Bounds on ground-state correlations in the spinless t–V model on a two-dimensional net with four-rings, 8-rings and three sites per cell at n = 1/2

Spinless fermions move on an infinite two-dimensional lattice with sites A, B and C in each cell. Each cell's bonds, with the far end's cell offset in brackets, are of three types:
  α: A–B
  β: B–C, A–C(0,1)
  γ: A–B(1,1), B–A(1,1)
Coordination numbers are 4 for A and B, and 2 for C.

  H = Σ_bonds [−t T_ij + V q_i q_j],

with T_ij = c†_i c_j + h.c. and q_i = n_i − ½. Here t = 1 and V = 3. There are n = 1/2 fermions per site, or 3/2 per cell, and e is the ground-state energy per site. What can be proved about ⟨q(A00) q(B11)⟩ and ⟨T(A00,B00)⟩ and about other local means, in any ground state averaged over the translations and point symmetries of H? Sites are named by position, so B10 is site B of cell (1,0).

Bounds and proved ranges are rounded outwards (lower ends down, upper ends up). Percentages and ratios come from the printed numbers.

Averaging also over the particle–hole symmetry changes none of the means bounded here. The state's expectation values (moments) have the given density, and obey four more kinds of constraint. Minimizing and maximizing a mean over all symmetric moments that do so is a semidefinite program, whose dual certifies the range.

Positivity: ⟨O†O⟩ ≥ 0 for every O on one bond, and for all linear combinations of the following. Operators are taken from windows: those of radius 0 to 3, counted in bonds, around the sites A00 B00 A11 B11 A22 B22 hold 6, 16, 30 and 52 sites. The largest supplies c_i. That of radius 2 supplies n_i; c†_i c_j; c_i c_j; q_i c_j. Here a pair i, j is a bond. Adjoints are included. These involve 539 moments and give e ≥ −1.4938.

Energy: a ground state lies below every trial state. Uncorrelated sites, filled at random, have energy 0. A Hartree–Fock state in a doubled cell (densities that differ by up to 0.90 on equivalent sites) gives e ≤ −1.4588. Separate strips holding 9/10 of the bonds, in matrix-product states of bond dimension 50, give e ≤ −1.4300. So the moments' energy is held below −1.4588.

Stationarity: ⟨[H, O]⟩ = 0 for every number-conserving O. A search among O of low degree gave seven independent equations with no new moments, raising the bound to −1.4928.

Stability: the state is a ground state of H − μN for some chemical potential μ, so ⟨O†[H − μN, O]⟩ ≥ 0. This is imposed for linear combinations of one-site operators from the window of radius 2. Particle–hole symmetry allows μ = 0, so they may add or remove particles. For Hermitian O it is the sum rule ⟨[O, [H, O]]⟩ ≥ 0:
  O = q(A00) gives ⟨T(A00,B00)⟩ + ⟨T(A00,C01)⟩ + 2⟨T(A00,B11)⟩ ≥ 0.

The table has the proved ranges as constraints are added, and then as some are weakened again.
constraints | ⟨q(A00) q(B11)⟩ | ⟨T(A00,B00)⟩ | seconds
single bonds and energy | −0.250 to 0.188 | −1.000 to 1.000 | <0.1
positivity and energy | −0.231 to −0.148 | 0.004 to 0.417 | 2
+ stationarity | −0.228 to −0.148 | 0.009 to 0.404 | 2
+ stability | −0.228 to −0.148 | 0.009 to 0.404 | 2
no energy ceiling | −0.250 to 0.115 | −0.161 to 0.960 | 2
no energy ceiling and no stability | −0.250 to 0.250 | −1.000 to 1.000 | 1
For ⟨q(A00) q(B11)⟩, stationarity narrows the range by 3.6%. With no ceiling it is 4.6 times as wide, and there stability cuts 27% of the range. For ⟨T(A00,B00)⟩, stationarity narrows the range by 4.4%. With no ceiling it is 2.8 times as wide, and there stability cuts 44% of the range.

With all constraints, the proved ranges are these, beside uncertified values.
mean | bonds apart | proved range | best trial state
⟨T(A00,B00)⟩ | 1 | 0.009 to 0.404 | 0.188
⟨T(B00,C00)⟩ | 1 | 0.212 to 0.512 | 0.303
⟨T(A00,B11)⟩ | 1 | 0.079 to 0.345 | 0.194
⟨q(A00) q(B11)⟩ | 1 | −0.228 to −0.148 | −0.207
⟨q(A00) q(B00)⟩ | 1 | −0.232 to −0.135 | −0.206
⟨q(B00) q(C00)⟩ | 1 | −0.233 to −0.188 | −0.223
⟨q(A00) q(A22)⟩ | 2 | 0.091 to 0.221 | 0.197
⟨q(A00) q(C11)⟩ | 2 | 0.116 to 0.222 | 0.200
⟨q(A00) q(B01)⟩ | 2 | 0.093 to 0.218 | 0.197
⟨q(A00) q(A11)⟩ | 2 | 0.115 to 0.222 | 0.197
⟨q(A00) q(C00)⟩ | 2 | 0.103 to 0.224 | 0.200

The energy itself is known to 2.3% of the 1.4588 gained over the uncorrelated sites: −1.4928 ≤ e ≤ −1.4588.